Ground state of 18 particles with the Yukawa repulsion exp(−r)/r in a 2D harmonic trap

18 identical classical particles move in 2 dimensions, each with the energy U = ρ²/2 at distance ρ from the centre. Each of the 153 pairs adds v = exp(−r)/r, with r the straight-line distance. Enclose the lowest energy E₀ over all configurations.

Bounds, including the cost of any other n, are rounded outwards (lower ones down, upper ones up). Gaps come from the printed bounds.

The tangent in r² at r = 1.96 gives v ≥ 0.17822 − 0.027688r² (rounded outwards). As Σ_pairs r² ≤ 18 Σρ², each particle is left with U − 0.498384ρ² ≥ 0, and E₀ ≥ 27.2. A regular 18-gon at ρ = 1.69 has the distances 0.587, 1.156, 1.69, 2.173, 2.589, 2.927, 3.176, 3.329, 3.38. Unrounded, they give v = 0.947, 0.272, 0.109, 0.0524, 0.0290, 0.0183, 0.0131, 0.0108, 0.0101, with U = 1.4281, so E₀ ≤ 52.0.

The best of 600 numerical descents (one mirror line), with its particles grouped by ρ, and with distances and energies from the unrounded positions:
particles | ρ | azimuths φ (°) | nearest r | ΣU | Σv within
1 | 0.005 | 32 | 0.953 | 1×10⁻⁵ | 0
6 | 0.96 | 32 94 154 212 271 331 | 0.94 to 0.96 | 2.7740 | 3.2969
11 | 1.81 to 1.95 | 0 32 65 97 129 163 195 229 262 295 327 | 0.98 to 1.05 | 19.5335 | 4.6650
Pairs between rows add 2.3852 (1 with 2), 0.8906 (1 with 3), 8.0130 (2 with 3). The total, verified and rounded up, gives E₀ ≤ 41.559.

Let K(x, x′) = Σ_m K_m(ρ, ρ′) cos m(φ − φ′). If each K_m is a positive semidefinite form in a few functions of ρ, then Σ_ij K, with i = j included, is a sum of squares. Subtracting it and sharing the one-body terms among the pairs gives E₀ ≥ 153 min [v − 2K(x, x′) + W(x) + W(x′)] with W = [U − K(x, x)]/17. With functions adapted to the trial configuration above, a semidefinite program picks K at sampled positions, and the minimum is then bounded rigorously on small cells, and far out by the growth of U. Its dual, the relaxed optimum, is a pair distribution that no configuration need have. The table gives its (uncertified) particle count and mean ρ in zones cut midway between the rows above. Gaps are relative to 18a|v′(a)| = 13.6, with a = 0.983 the median nearest distance.
functions for m = 0, 1, … | relaxed optimum | lower bound | gap | seconds
3 2 1 1 | 0.08 at 0.16, 11.44 at 1.09, 6.48 at 1.86 | 35.32 | 46% | 4.1
4 3 2 2 1 1 | 0.94 at 0.07, 3.22 at 0.77, 13.84 at 1.67 | 39.41 | 16% | 5.9
5 4 3 3 2 2 2 1 1 1 | 0.66 at 0.27, 5.8 at 0.87, 11.54 at 1.84 | 41.109 | 3.3% | 8.7
7 6 5 5 4 4 3 3 2 2 2 1 1 1 | 1.02 at 0.02, 6.22 at 0.98, 10.76 at 1.89 | 41.524 | 0.26% | 14
9 8 7 7 6 6 5 5 5 4 4 3 3 2 2 2 2 1 1 1 | 1 at ≈0, 6.05 at 0.97, 10.95 at 1.89 | 41.537 | 0.16% | 22

A harmonic costs nothing on a thin ring where its own sum vanishes. On the trial's largest row, the unrounded angles give Σ_ij cos m(φ − φ′) = 0.005, 9×10⁻⁶, 4×10⁻⁶, 0.0007, 0.04, 0.05, 0.0007, 8×10⁻⁶, 0.001, 0.44, 119.53, 0.68, 5×10⁻⁵, 0.0003 for m = 1 to 14. Of the best kernel's gap of 0.022 (with shares from unrounded values), 10% is the trial's Σ_ij K, led by m = 5 (3%). Passing from sampled positions to whole cells loses 69%, and the rest is pairs above the minimum.

The number n of particles with ρ < 0.5 is 1 in the trial and 1 in the best kernel's relaxed optimum. Once n is fixed, pairs with two, one or no particles there can have separate minima. For n = 1 a new kernel gives 17 × 0.271543 + 136 × 0.271481 ≥ 41.537. One more kernel is made for n = 0 and one for n = 2 to 18 together (63 s in all), and each n takes the best bound from any kernel, the earlier ones included:
n | E, at least
0 | 41.689
1 | 41.537
2 | 41.639
3 | 41.753
4 to 18 | 41.865
Every ground state thus has n = 1, and any other n costs at least 0.08 more. In all, 41.537 ≤ E₀ ≤ 41.559, a gap of 0.16% against the tangent's 106%.